A lower bound worked in full for NF₂ with N–F1 at 2.3 Å, (5e, 4o)

The model geometry is C2v, with these bond lengths in Å: each N–F 1.33. Angle: F1–N–F2 104°. From there N–F1 is set to 2.3 Å, the pieces moving rigidly. H is the Coulomb Hamiltonian of 5 electrons in the 4 natural orbitals of a ²A″ CASSCF/def2-SVP solution, with 10 inner orbitals (9 a′, 1 a″) kept full.

Orbitals (Cs labels; main atomic weights):
1 (a″): F1 2pπ
2 (a′): σ(N–F1); F1 2p 54%, N 2p 44%
3 (a″): N 2pπ
4 (a′): σ*(N–F1); N 2p 51%, F1 2p 46%

With E_pq = Σ_σ a†_pσ a_qσ, and leaving out the constant energy of the nuclei and inner orbitals, H = Σ h_pq E_pq + ½ Σ (pq|rs)(E_pq E_rs − δ_qr E_ps). The integrals below, rounded to whole millihartrees (mEh), define this finite model, whose lower bounds say nothing about the continuum. Those not related to them by permutation symmetry are zero.
h₁₁ = −2716, h₂₂ = −2402, h₃₃ = −1871, h₄₄ = −2311, h₁₃ = −23, h₂₄ = −440
(11|11) = 768, (22|22) = 527, (33|33) = 702, (44|44) = 552, (11|22) = 516, (11|33) = 243, (11|44) = 505, (22|33) = 412, (22|44) = 535, (33|44) = 451
(12|12) = 22, (13|13) = 7, (14|14) = 21, (23|23) = 16, (24|24) = 289, (34|34) = 19
(11|13) = −19, (11|24) = 257, (12|14) = 20, (12|23) = 1, (12|34) = −3, (13|22) = 5, (13|24) = −20, (13|33) = 32, (13|44) = 8, (14|23) = −2, (14|34) = 1, (22|24) = 78, (23|34) = −17, (24|33) = −201, (24|44) = 49

Enclose its lowest doublet energy E by a trial state and a certificate short enough to check.

Energy bounds are rounded outwards (lower ones down, upper ones up), and floors on eigenvalues and the certificate's constant are rounded down. Gaps come from the printed energies.

The determinant Φ with occupations |2210⟩ has E₀ = 2h₁₁ + 2h₂₂ + h₃₃ + (11|11) + (22|22) + 4(11|22) + 2(11|33) + 2(22|33) − 2(12|12) − (13|13) − (23|23) = −7505. These orthogonal functions have its spin:
E₄₂²Φ/2, with coupling to Φ (24|24) = 289, lies −2h₂₂ + 2h₄₄ − (22|22) + (44|44) − 4(11|22) + 4(11|44) − 2(22|33) + 2(33|44) + 2(12|12) − 2(14|14) + (23|23) − (34|34) = 240 above it
E₄₃E₃₂Φ, with squared norm 2 and coupling to Φ h₂₄ + 2(11|24) − (12|14) + (22|24) + (23|34) + (24|33) = −86
On Φ and these, H − E₀ has the lower triangle [0; 289, 240; −86, −64, −1]. The coefficients 1, −0.65, 0.11 give E ≤ −7505 − 284.0801/1.4467 ≤ −7701.36. Full CI, which is numerically exact, gives E ≤ −7710.669, so the correlation energy E₀ − E is 205.669 mEh.

On 5 electrons, H is a sum over pairs of K = (h + h′)/4 + v, where h and h′ act on the pair's two electrons and v is their repulsion. A doublet has on average 4 singlet and 6 triplet pairs. Each costs at least K's lowest eigenvalue for its spin (the D condition). The normalized pair 11 has 2×(−2716)/4 + 768 = −590.0, and 12 has (−2716 − 2402)/4 + 516 ± 22. Here are K's blocks, as rounded lower triangles, each with a floor on its eigenvalues that was proved by exact elimination.
Singlet 11, 13, 22, 24, 33, 44: [−590.0; −35.0, −896.8; 22.0, 1.4, −674.0; 28.3, −5.0, −45.3, −354.3; 7.0, 37.1, 16.0, −24.0, −233.5; 21.0, 1.4, 289.0, −86.3, 19.0, −603.5] ≥ −930.9
Singlet 12, 14, 23, 34: [−741.5; 167.0, −730.8; 0.3, −23.0, −640.3; −22.0, 3.3, −328.0, −575.5] ≥ −938.7
Triplet 12, 14, 23, 34: [−785.5; 127.0, −772.8; 1.8, 17.0, −672.3; −18.0, 1.3, 294.0, −613.5] ≥ −939.6
Triplet 13, 24: [−910.8; −1.0, −932.3] ≥ −932.4
So E ≥ −4×938.7 − 6×939.6 = −9392.4, a gap of 818% of the correlation energy.

Holes give the Q condition. The full shell has the Fock elements F₁₁ = −2716 + 768 + 2×516 − 22 + 2×243 − 7 + 2×505 − 21 = 530, F₂₂ = −2402 + 527 + 2×516 − 22 + 2×412 − 16 + 2×535 − 289 = 724, F₃₃ = −1871 + 702 + 2×243 − 7 + 2×412 − 16 + 2×451 − 19 = 1001, F₄₄ = −2311 + 552 + 2×505 − 21 + 2×535 − 289 + 2×451 − 19 = 894, F₁₃ = 14 and F₂₄ = −204, and the energy tr(h + F) = −6151. Its 3 holes have −F for h and the same repulsion, and form 1.5 singlet and 1.5 triplet pairs.
Singlet 11, 13, 22, 24, 33, 44: [238.0; −36.8, −515.5; 22.0, 1.4, −197.0; 28.3, −5.0, 254.6, 15.0; 7.0, 35.4, 16.0, −24.0, −299.0; 21.0, 1.4, 289.0, 213.5, 19.0, −342.0] ≥ −568.0
Singlet 12, 14, 23, 34: [−89.0; 379.0, −186.0; −1.0, −23.0, −434.5; −22.0, 2.0, −116.0, −477.5] ≥ −574.7
Triplet 12, 14, 23, 34: [−133.0; 339.0, −228.0; 3.0, 17.0, −466.5; −18.0, 0, 82.0, −515.5] ≥ −577.3
Triplet 13, 24: [−529.5; −1.0, −563.0] ≥ −563.1
So E ≥ −6151 − 1.5×574.7 − 1.5×577.3 = −7879.0, a gap of 82%.

Subtracting squares first does better. Let γ_pq = ⟨E_pq⟩ and Γ_pq,rs = Σ_στ ⟨a†_pσ a†_qτ a_sτ a_rσ⟩ = Γ_qp,sr = Γ_rs,pq in a real state, so that ⟨H⟩ = Σ h_pq γ_pq + ½ Σ (pr|qs) Γ_pq,rs. ‖B‖² is ⟨B†B⟩ summed over any spin components, P†_pq = a†_p↑a†_q↓ + a†_q↑a†_p↓ (one term if p = q), and σ_pq = a†_p σ a_q with Pauli's matrices.
s₁ = ‖E₃₃ − 0.91E₂₄ − 0.75E₄₂ − 0.43E₁₁‖² = 0.1849γ₁₁ + 0.5625γ₂₂ + γ₃₃ + 0.8281γ₄₄ + 0.1849Γ₁₁,₁₁ − 0.86Γ₁₃,₁₃ + 1.3906Γ₂₄,₄₂ + Γ₃₃,₃₃ + 1.4276Γ₁₂,₁₄ + 1.365Γ₂₂,₄₄ − 3.32Γ₂₃,₄₃
s₂ = ‖P†₁₁ + 0.1P†₂₄‖² = 1.02 − γ₁₁ − 0.01γ₂₂ − 0.01γ₄₄ + 0.5Γ₁₁,₁₁ + 0.01Γ₂₄,₂₄ + 0.01Γ₂₄,₄₂ + 0.2Γ₁₁,₂₄
s₃ = ‖σ₁₁ + 0.75σ₁₃‖² = 3γ₁₁ + 1.6875γ₃₃ + 4.5γ₁₃ − 3Γ₁₁,₁₁ − 1.125Γ₁₃,₁₃ − 0.5625Γ₁₃,₃₁ − 4.5Γ₁₁,₁₃
s₄ = ‖E₁₃ − 0.66E₂₄ − 0.6E₄₂‖² = 0.36γ₂₂ + γ₃₃ + 0.4356γ₄₄ + Γ₁₃,₃₁ + 0.7956Γ₂₄,₄₂ − 1.2Γ₁₂,₃₄ − 1.32Γ₁₄,₃₂ + 0.792Γ₂₂,₄₄
s₅ = ‖P†₁₂ + 0.51P†₁₄‖² = 2.5202 − 1.2601γ₁₁ − γ₂₂ − 0.2601γ₄₄ − 1.02γ₂₄ + Γ₁₂,₁₂ + Γ₁₂,₂₁ + 0.2601Γ₁₄,₁₄ + 0.2601Γ₁₄,₄₁ + 1.02Γ₁₂,₁₄ + 1.02Γ₁₂,₄₁
s₆ = ‖E₂₃ − 0.25E₁₄ + 0.06E₄₁‖² = 0.0036γ₁₁ + γ₃₃ + 0.0625γ₄₄ + 0.0661Γ₁₄,₄₁ + Γ₂₃,₃₂ − 0.03Γ₁₁,₄₄ + 0.12Γ₁₂,₄₃ − 0.5Γ₁₃,₄₂
s₇ = ‖E₁₄ + 0.24E₂₃ + 0.18E₄₁‖² = 0.0324γ₁₁ + 0.0576γ₃₃ + γ₄₄ + 1.0324Γ₁₄,₄₁ + 0.0576Γ₂₃,₃₂ + 0.36Γ₁₁,₄₄ + 0.0864Γ₁₂,₄₃ + 0.48Γ₁₃,₄₂
s₈ = ‖P†₂₂ + 0.2P†₁₁‖² = 1.04 − 0.04γ₁₁ − γ₂₂ + 0.02Γ₁₁,₁₁ + 0.5Γ₂₂,₂₂ + 0.2Γ₁₁,₂₂
s₉ = ‖P†₁₄ − 0.51P†₁₂‖² = 2.5202 − 1.2601γ₁₁ − 0.2601γ₂₂ − γ₄₄ + 1.02γ₂₄ + 0.2601Γ₁₂,₁₂ + 0.2601Γ₁₂,₂₁ + Γ₁₄,₁₄ + Γ₁₄,₄₁ − 1.02Γ₁₂,₁₄ − 1.02Γ₁₂,₄₁

In ⟨H⟩ − 177s₁ − 305.6s₂ − 12.3s₃ − 17s₄ − 38s₅ − 20s₆ − 23s₇ − 61.3s₈ − s₉, these coefficients change:
constant: −1.02×305.6 − 2.5202×38 − 1.04×61.3 − 2.5202×1 ≥ −473.76
γ₁₁: −2716 − 0.1849×177 + 305.6 − 3×12.3 + 1.2601×38 − 0.0036×20 − 0.0324×23 + 0.04×61.3 + 1.2601×1 ≈ −2429.25
γ₂₂: −2402 − 0.5625×177 + 0.01×305.6 − 0.36×17 + 38 + 61.3 + 0.2601×1 ≈ −2405.07
γ₃₃: −1871 − 177 − 1.6875×12.3 − 17 − 20 − 0.0576×23 ≈ −2107.08
γ₄₄: −2311 − 0.8281×177 + 0.01×305.6 − 0.4356×17 + 0.2601×38 − 0.0625×20 − 23 + 1 ≈ −2475.29
γ₁₃: −46 − 4.5×12.3 = −101.35
γ₂₄: −880 + 1.02×38 − 1.02×1 = −842.26
Γ₁₁,₁₁: 384 − 0.1849×177 − 0.5×305.6 + 3×12.3 − 0.02×61.3 ≈ 234.15
Γ₁₂,₁₂: 516 − 38 − 0.2601×1 ≈ 477.74
Γ₁₂,₂₁: 22 − 38 − 0.2601×1 ≈ −16.26
Γ₁₃,₁₃: 243 + 0.86×177 + 1.125×12.3 ≈ 409.06
Γ₁₃,₃₁: 7 + 0.5625×12.3 − 17 ≈ −3.08
Γ₁₄,₁₄: 505 − 0.2601×38 − 1 ≈ 494.12
Γ₁₄,₄₁: 21 − 0.2601×38 − 0.0661×20 − 1.0324×23 − 1 ≈ −14.95
Γ₂₂,₂₂: 263.5 − 0.5×61.3 = 232.85
Γ₂₃,₃₂: 16 − 20 − 0.0576×23 ≈ −5.32
Γ₂₄,₂₄: 535 − 0.01×305.6 ≈ 531.94
Γ₂₄,₄₂: 289 − 1.3906×177 − 0.01×305.6 − 0.7956×17 ≈ 26.28
Γ₃₃,₃₃: 351 − 177 = 174
Γ₁₁,₁₃: −38 + 4.5×12.3 = 17.35
Γ₁₁,₂₂: 22 − 0.2×61.3 = 9.74
Γ₁₁,₂₄: 40 − 0.2×305.6 = −21.12
Γ₁₁,₄₄: 21 + 0.03×20 − 0.36×23 = 13.32
Γ₁₂,₁₄: 514 − 1.4276×177 − 1.02×38 + 1.02×1 ≈ 223.57
Γ₁₂,₃₄: −40 + 1.2×17 = −19.6
Γ₁₂,₄₁: 40 − 1.02×38 + 1.02×1 = 2.26
Γ₁₂,₄₃: −4 − 0.12×20 − 0.0864×23 ≈ −8.39
Γ₁₃,₄₂: −4 + 0.5×20 − 0.48×23 = −5.04
Γ₁₄,₃₂: −40 + 1.32×17 = −17.56
Γ₂₂,₄₄: 289 − 1.365×177 − 0.792×17 ≈ 33.93
Γ₂₃,₄₃: −402 + 3.32×177 = 185.64
Sharing each, unrounded, among its equal moments gives new integrals, and a new K.
Singlet 11, 13, 22, 24, 33, 44: [−746.33; −5.65, −728.11; 9.74, 1.41, −736.83; −14.93, −5.52, −38.58, −661.86; 7.00, 27.34, 16.00, −24.04, −705.54; 13.32, 1.41, 33.93, −79.60, 19.00, −685.64] ≥ −755.62
Singlet 12, 14, 23, 34: [−747.10; 7.63, −746.97; −6.67, −11.78, −721.36; −13.99, −3.67, −29.46, −675.59] ≥ −755.63
Triplet 12, 14, 23, 34: [−714.58; 5.37, −717.07; 8.67, 5.78, −710.71; −5.61, −5.67, −4.54, −713.59] ≥ −722.01
Triplet 13, 24: [−721.94; −0.48, −714.43] ≥ −721.98
So E ≥ −473.76 − 4×755.63 − 6×722.01 = −7828.34, a gap of 57%, and with the short trial state −7828.34 ≤ E ≤ −7701.36.

What each square buys, with the weights optimized afresh each time:
square | E ≥ with those up to it | E ≥ with all but it
s₁ | −8205 | −9362
s₂ | −8076 | −8154
s₃ | −7955 | −7933
s₄ | −7938 | −7882.3
s₅ | −7908.6 | −7917
s₆ | −7892.5 | −7854.5
s₇ | −7886.1 | −7888.2
s₈ | −7827.5 | −7886.1
s₉ | −7827.3 | −7827.5

A semidefinite program over all squares of aa, a†a† and a†a (DQG) certifies −7713.60 (a gap of 1.4%, in 0.02 s). Adding T1 and T2′, the sums of two squares of cubic operators whose three-electron terms cancel, gives −7710.672 (a gap of 0.0015%, in 0.05 s).